Replacing the long-range repulsion in a 12-dot piece of the triangular lattice by a short-range lower bound

The dots, with one orbital each, lie on a triangular grid:

   1
 2   3   4   5
       6       7   8
         9  10  11
              12

The 17 nearest-neighbour bonds are 1–2–3–4–5, 7–8, 9–10–11–12, 1–3, 3–6, 4–6, 5–7, 6–9, 7–10, 7–11, 8–11 and 10–12. The Hamiltonian is H = −t Σ hᵢⱼ + U Σ nᵢ↑nᵢ↓ + Σ Vᵢⱼnᵢnⱼ, where hᵢⱼ = Σσ (c†ᵢσ cⱼσ + h.c.) hops along a bond. Here t = 1 and U = 12, so energies are in units of t. The last sum has each pair of dots once. At r spacings apart, Vᵢⱼ is 3/r rounded to 0.01.

E₀ is the lowest energy of this finite extended Hubbard model with four electrons. How much of the repulsion can a short-range model keep, while staying below it as an operator?

Bounds are rounded outwards (lower ones down, upper ones up), and the uniform repulsion W is rounded down. Errors come from the printed numbers.

Up to one-body terms the repulsion is ½Σᵢⱼ Vᵢⱼnᵢnⱼ, with Vᵢᵢ = U. Some of its rows are:
dot 1: 12.00, 3.00, 3.00, 1.73, 1.13, 1.50, 0.87, 0.69, 1.00, 0.83, 0.69, 0.65
dot 3: 3.00, 3.00, 12.00, 3.00, 1.50, 3.00, 1.13, 0.83, 1.50, 1.13, 0.87, 0.83
dot 4: 1.73, 1.50, 3.00, 12.00, 3.00, 3.00, 1.73, 1.13, 1.73, 1.50, 1.13, 1.00
dot 5: 1.13, 1.00, 1.50, 3.00, 12.00, 1.73, 3.00, 1.73, 1.50, 1.73, 1.50, 1.13
dot 7: 0.87, 0.83, 1.13, 1.73, 3.00, 1.50, 12.00, 3.00, 1.73, 3.00, 3.00, 1.73
dot 8: 0.69, 0.65, 0.83, 1.13, 1.73, 1.00, 3.00, 12.00, 1.13, 1.73, 3.00, 1.50

Put xᵢ = nᵢ − ρᵢ, with ρ = (0.44, 0.44, 0.35, 0.33, 0.11, 0.33, 0.35, 0.39, 0.11, 0.35, 0.41, 0.39) rounded from the symmetry-averaged density of H's numerical ground state and adjusted so that Σxᵢ = 0; all eigenvalues below are on such neutral vectors. If V − W is positive semidefinite on them, dropping ½x·(V − W)x can only lower the energy. This is Onsager's argument, and it leaves the repulsion W and a one-body potential. The simpler model's ground state, tried in the full H, also gives an upper bound. A uniform on-site W can be as large as V's least eigenvalue, 7.831, whose charge pattern is (0.03, −0.03, 0.00, −0.30, 0.34, 0.30, −0.51, 0.18, −0.34, 0.51, 0.00, −0.18). With W = 7.83, the dropped term's mean in H's numerical ground state is spread over V's eigenvectors as follows.

eigenvalue v | ⟨x²⟩ along it | ½(v − 7.83)⟨x²⟩
7.831 | 0.2823 | 0.0001
8.071 | 0.2784 | 0.034
8.333 | 0.3353 | 0.084
8.431 | 0.3322 | 0.100
8.975 | 0.2769 | 0.159
9.012 | 0.3936 | 0.233
10.017 | 0.2087 | 0.228
10.285 | 0.2254 | 0.277
12.441 | 0.1487 | 0.343
12.585 | 0.1229 | 0.292
17.344 | 0.0285 | 0.136

A small semidefinite program then chooses, for each of three ranges, a W that is positive semidefinite on neutral vectors and makes that mean nearly least, and V − W ⪰ 0 is checked exactly after rounding. The table has one entry of each symmetry class where some W isn't 0.

dot or pair | V | W on-site | W up to one bond | W up to two bonds
1 | 12.00 | 8.85 | 10.63 | 11.24
3 | 12.00 | 8.10 | 9.98 | 11.06
4 | 12.00 | 7.99 | 9.33 | 10.43
5 | 12.00 | 7.55 | 9.55 | 10.21
7 | 12.00 | 7.51 | 9.58 | 10.43
8 | 12.00 | 9.03 | 10.08 | 11.17
11 | 12.00 | 7.94 | 10.25 | 11.15
1–2 | 3.00 | 0 | 1.81 | 2.33
1–3 | 3.00 | 0 | 1.41 | 2.23
3–4 | 3.00 | 0 | 0.91 | 1.85
4–5 | 3.00 | 0 | 0.93 | 1.41
4–6 | 3.00 | 0 | 0.79 | 1.57
5–7 | 3.00 | 0 | 0.87 | 1.41
7–8 | 3.00 | 0 | 1.04 | 1.94
7–10 | 3.00 | 0 | 0.86 | 1.48
7–11 | 3.00 | 0 | 1.10 | 1.88
8–11 | 3.00 | 0 | 1.28 | 2.22
1–4 | 1.73 | 0 | 0 | 0.82
1–6 | 1.50 | 0 | 0 | 0.62
3–5 | 1.50 | 0 | 0 | 0.23
4–7 | 1.73 | 0 | 0 | 0.22
4–9 | 1.73 | 0 | 0 | 0.22
5–8 | 1.73 | 0 | 0 | 0.51
5–10 | 1.73 | 0 | 0 | 0.22
5–11 | 1.50 | 0 | 0 | 0.27
7–12 | 1.73 | 0 | 0 | 0.69
8–12 | 1.50 | 0 | 0 | 0.83

Each interacting model's energy is certified by Cholesky factorization in every spin sector, in about 1.7 s. The best determinant found, which breaks spin symmetry with |n↑ − n↓| up to 0.49, gives −0.038, which is 0.853 above the last row's upper bound. Errors are measured from that bound, as shares of this correlation energy.

W | largest eigenvalue of V − W | dropped term's mean in H's state | Σ⟨nᵢ↑nᵢ↓⟩ in the simpler model | E₀ ≥ | E₀ ≤ | lower bound's error
none (Hartree) | 17.34 | 12.192 | 1.12 | −16.335 | 16.148 | 1811%
uniform on-site | 9.51 | 1.886 | 0.07 | −2.957 | −0.641 | 242%
on-site | 9.05 | 1.354 | 0.06 | −2.462 | −0.583 | 184%
up to one bond | 4.14 | 0.374 | 0.05 | −1.284 | −0.870 | 46%
up to two bonds | 0.70 | 0.145 | 0.05 | −1.039 | −0.890 | 17%
all of V | 0.00 | 0.000 | 0.05 | −0.892 | −0.891 | –

Cutting V off in the fluctuations x, while keeping the one-body potential, isn't safe. Taking U alone or U and the bonds' Vᵢⱼ as W leaves least eigenvalues of −4.17 and −4.31 in V − W, and gives energies of about 2.581 and −0.623, both above E₀.